From DQG towards DQG+T1+T2, one inequality at a time: triplet o-benzyne (C₆H₄), (8e, 8o)

The model geometry, chosen for the triplet, is planar C2v, with these bond lengths in Å: C1–C2 1.40; C1–C6, C2–C3 1.38; C3–C4, C5–C6 1.41; C4–C5 1.39; C3–H1, C6–H4 1.09; C4–H2, C5–H3 1.09. Angles: C5–C4–C3 120°, H2–C4–C3 120°, H1–C3–C4 121°. H is the Coulomb Hamiltonian of 8 electrons in the 8 natural orbitals of a ³B₂ CASSCF/def2-SVP solution, with 16 inner orbitals (9 a₁, 7 b₂) kept full. This finite model is defined by its integrals in double precision, and its lower bounds say nothing about the continuum.

Orbitals (C2v labels; main atomic weights):
1 (b₁): π(C–C); C4/C5 2p 42%, C3/C6 2p 33%
2 (a₂): π(C–C); C3/C6 2p 66%, C1/C2 2p 18%
3 (b₁): π(C1–C2, C4–C5); C1/C2 2p 56%, C4/C5 2p 43%
4 (a₁): in-plane π(C1–C2); C1/C2 2p 82%, C1/C2 2s 13%
5 (b₂): in-plane π*(C1–C2); C1/C2 2p 70%, C1/C2 2s 24%
6 (a₂): π*(C1–C2, C4–C5); C1/C2 2p 55%, C4/C5 2p 44%
7 (b₁): π*(C–C); C3/C6 2p 66%, C1/C2 2p 19%
8 (a₂): π*(C–C); C4/C5 2p 41%, C3/C6 2p 33%

The determinant Φ with occupations |22211000⟩ and unpaired spins up lies at −229.2174 hartree. E is H's lowest triplet eigenvalue, in millihartree (mEh) from there, and −E will be called the correlation energy. Starting from the DQG lower bound, how much does each short violated inequality of type T1 or T2 buy?

Energy bounds are rounded outwards (lower ones down, upper ones up). The gaps and percentages that follow come from the printed numbers.

⟨H⟩ is linear in the one- and two-electron density matrices (the moments), so its minimum under conditions that every state obeys is a lower bound, here certified in interval arithmetic. The minimizing moments are called the optimum. With annihilators a, occupations n = a†a and their total N, ⟨B†B⟩ ≥ 0 for any linear combination B of monomials aa (D), a†a† (Q) or a†a (G). For aaa (T1) or a†aa (T2), the three-electron terms cancel in ⟨B†B + BB†⟩ ≥ 0. With S_z = S = 1, the sum rules are ⟨X(N↑ − 5)⟩ = ⟨X(N↓ − 3)⟩ = ⟨XS₊⟩ = 0 for X = 1 or a†a.

Full CI (596 ³B₂ functions) gives a state Ψ with the leading weights |22211000⟩ 0.856, |21111110⟩ 0.032, |22011200⟩ 0.022, |20211020⟩ 0.021, |12111101⟩ 0.013, |11211011⟩ 0.013 and occupations 1.956, 1.892, 1.880, 1.008, 0.993, 0.121, 0.110, 0.042. Ψ proves E ≤ −81.204 and is numerically exact, so a lower bound's gap to that is its own slack. DQG gives E ≥ −95.96, a gap of 18% of the correlation energy, and DQG+T1+T2 gives E ≥ −81.969 (0.94%, in 8.4 s). Each step below finds a few monomials that expose a violation in the last optimum, imposes the condition on all their combinations (a small block of its matrix), and minimizes again. Progress is given as a share of the way from DQG to DQG+T1+T2. Moments are uncertified, and those of the DQG optimum include the occupations 1.945, 1.874, 1.856, 1.023, 0.986, 0.138, 0.125, 0.053.

Step 1. The optimum violates T2 on orbitals 2 [π(C–C)], 6 [π*(C1–C2, C4–C5)] and 8 [π*(C–C)]. For B = a†₆↓a₈↑a₂↑ (braces are anticommutators), {B†, B} = n₂↑(1−n₆↓)n₈↑ + (1−n₂↑)n₆↓(1−n₈↑) = n₆↓ − n₂↑n₆↓ + n₂↑n₈↑ − n₆↓n₈↑ has the mean 0.011 in Ψ, but −0.009 in that optimum. Then E ≥ −95.86, up by 0.10, and 0.7% of the way.

Step 2. The optimum violates T2 on orbitals 3 [π(C1–C2, C4–C5)] and 7, 8 [π*(C–C)]. For B = a†₇↓a₈↑a₃↑, {B†, B} = n₃↑(1−n₇↓)n₈↑ + (1−n₃↑)n₇↓(1−n₈↑) = n₇↓ − n₃↑n₇↓ + n₃↑n₈↑ − n₇↓n₈↑ has the mean 0.011 in Ψ, but −0.009 in that optimum. Then E ≥ −95.77, up by 0.09, and 1.4% of the way.

Step 3. The optimum violates T1 on orbitals 1, 2 [π(C–C)], 3 [π(C1–C2, C4–C5)], 6 [π*(C1–C2, C4–C5)] and 7 [π*(C–C)]. Take B₁ = a₃↓a₂↑a₁↓ and B₂ = a₇↓a₆↑a₁↓.
rounded mean of | Ψ | after step 2
{B₁†, B₁} = n₁↓n₂↑n₃↓ + (1−n₁↓)(1−n₂↑)(1−n₃↓) = 1 − n₁↓ − n₂↑ − n₃↓ + n₁↓n₂↑ + n₁↓n₃↓ + n₂↑n₃↓ | 0.879 | 0.876
{B₂†, B₂} = n₁↓n₆↑n₇↓ + (1−n₁↓)(1−n₆↑)(1−n₇↓) | 0.024 | 0.009
{B₁†, B₂} = [n₁↓ + (1−n₁↓)]a†₂↑a†₃↓a₇↓a₆↑ = a†₂↑a†₃↓a₇↓a₆↑ | −0.106 | −0.114
In the last column the cross term's size exceeds the Cauchy–Schwarz limit √(0.876×0.009) = 0.089. For B = B₁ + 6B₂, ⟨B†B + BB†⟩ = 0.876 + 36×0.009 − 12×0.114 = −0.168, against 0.471 in Ψ. Then E ≥ −95.73, up by 0.04, and 1.6% of the way.

Step 4. The optimum violates T1 on orbitals 4 [in-plane π(C1–C2)] and 5 [in-plane π*(C1–C2)]. For B = a₅↓a₅↑a₄↓, {B†, B} = n₄↓n₅↑n₅↓ + (1−n₄↓)(1−n₅↑)(1−n₅↓) = 1 − n₄↓ − n₅↑ − n₅↓ + n₄↓n₅↑ + n₄↓n₅↓ + n₅↑n₅↓ has the rounded mean 0.000 in Ψ, but −0.004 in that optimum. Then E ≥ −95.65, up by 0.08, and 2.2% of the way.

Step 5. The optimum violates T1 on orbitals 1, 2 [π(C–C)], 3 [π(C1–C2, C4–C5)], 6 [π*(C1–C2, C4–C5)] and 7 [π*(C–C)]. Take B₁ = a₃↑a₂↓a₁↓ and B₂ = a₇↑a₆↓a₁↓.
rounded mean of | Ψ | after step 4
{B₁†, B₁} = n₁↓n₂↓n₃↑ + (1−n₁↓)(1−n₂↓)(1−n₃↑) = 1 − n₁↓ − n₂↓ − n₃↑ + n₁↓n₂↓ + n₁↓n₃↑ + n₂↓n₃↑ | 0.893 | 0.898
{B₂†, B₂} = n₁↓n₆↓n₇↑ + (1−n₁↓)(1−n₆↓)(1−n₇↑) | 0.021 | 0.006
{B₁†, B₂} = [n₁↓ + (1−n₁↓)]a†₂↓a†₃↑a₇↑a₆↓ = a†₂↓a†₃↑a₇↑a₆↓ | −0.092 | −0.098
In the last column the cross term's size exceeds the Cauchy–Schwarz limit √(0.898×0.006) = 0.073. For B = B₁ + 7B₂, ⟨B†B + BB†⟩ = 0.898 + 49×0.006 − 14×0.098 = −0.180, against 0.634 in Ψ. Then E ≥ −95.63, up by 0.02, and 2.4% of the way.

Step 6. The optimum violates T1 on orbitals 4 [in-plane π(C1–C2)] and 5 [in-plane π*(C1–C2)]. For B = a₅↓a₅↑a₄↑, {B†, B} = n₄↑n₅↑n₅↓ + (1−n₄↑)(1−n₅↑)(1−n₅↓) = 1 − n₄↑ − n₅↑ − n₅↓ + n₄↑n₅↑ + n₄↑n₅↓ + n₅↑n₅↓ has the rounded mean 0.000 in Ψ, but −0.003 in that optimum. Then E ≥ −95.52, up by 0.11, and 3.1% of the way.

Step 7. The optimum violates T2 on orbitals 3 [π(C1–C2, C4–C5)] and 7, 8 [π*(C–C)]. Take B₁ = a†₈↓a₇↑a₃↑ and B₂ = a†₇↓a₈↑a₃↑.
rounded mean of | Ψ | after step 6
{B₁†, B₁} = n₃↑n₇↑(1−n₈↓) + (1−n₃↑)(1−n₇↑)n₈↓ = n₈↓ + n₃↑n₇↑ − n₃↑n₈↓ − n₇↑n₈↓ | 0.0337 | 0.0356
{B₂†, B₂} = n₃↑(1−n₇↓)n₈↑ + (1−n₃↑)n₇↓(1−n₈↑) | 0.0112 | 0.0000
{B₁†, B₂} = −[n₃↑ + (1−n₃↑)]a†₇↑a†₇↓a₈↓a₈↑ = −a†₇↑a†₇↓a₈↓a₈↑ | −0.0077 | −0.0129
In the last column B₂ has a mean square of about zero, which by Cauchy–Schwarz leaves no room for such a cross term. For B = B₁ + 2B₂, ⟨B†B + BB†⟩ = 0.0356 + 4×0.0000 − 4×0.0129 = −0.0160, against 0.0477 in Ψ. Then E ≥ −95.44, up by 0.08, and 3.7% of the way.

Step 8. The optimum violates T2 on orbitals 2 [π(C–C)], 3 [π(C1–C2, C4–C5)], 6 [π*(C1–C2, C4–C5)] and 7 [π*(C–C)]. Take B₁ = a†₇↓a₇↑a₆↓ and B₂ = a†₃↓a₇↑a₂↓.
rounded mean of | Ψ | after step 7
{B₁†, B₁} = n₆↓n₇↑(1−n₇↓) + (1−n₆↓)(1−n₇↑)n₇↓ = n₇↓ + n₆↓n₇↑ − n₆↓n₇↓ − n₇↑n₇↓ | 0.030 | 0.027
{B₂†, B₂} = n₂↓(1−n₃↓)n₇↑ + (1−n₂↓)n₃↓(1−n₇↑) | 0.012 | 0.001
{B₁†, B₂} = [n₇↑ + (1−n₇↑)]a†₃↓a†₆↓a₇↓a₂↓ = a†₃↓a†₆↓a₇↓a₂↓ | −0.008 | −0.012
In the last column the cross term's size exceeds the Cauchy–Schwarz limit √(0.027×0.001) = 0.005. For B = B₁ + 2B₂, ⟨B†B + BB†⟩ = 0.027 + 4×0.001 − 4×0.012 = −0.017, against 0.046 in Ψ. Then E ≥ −95.42, up by 0.02, and 3.9% of the way.

Some later steps, taken in the same way:
step | type | the block's lowest eigenvalue | E ≥ | of the way | gap over −E
10 | T2 | −0.0043 | −95.35 | 4.4% | 17%
15 | T2 | −0.0027 | −95.17 | 5.6% | 17%
20 | T2 | −0.0031 | −95.05 | 6.5% | 17%
30 | T1 | −0.0017 | −94.80 | 8.3% | 17%
40 | T1 | −0.0016 | −94.71 | 8.9% | 17%

At step 10, withdrawing the block of step 1, 2, 3, 4, 5, 6, 7 or 8 would cost 0.01, under 0.01, 0.01, 0.14, under 0.01, 0.11, 0.05 or under 0.01 mEh. After step 40, the whole matrices still have an eigenvalue of −0.014 in T1 and −0.020 in T2.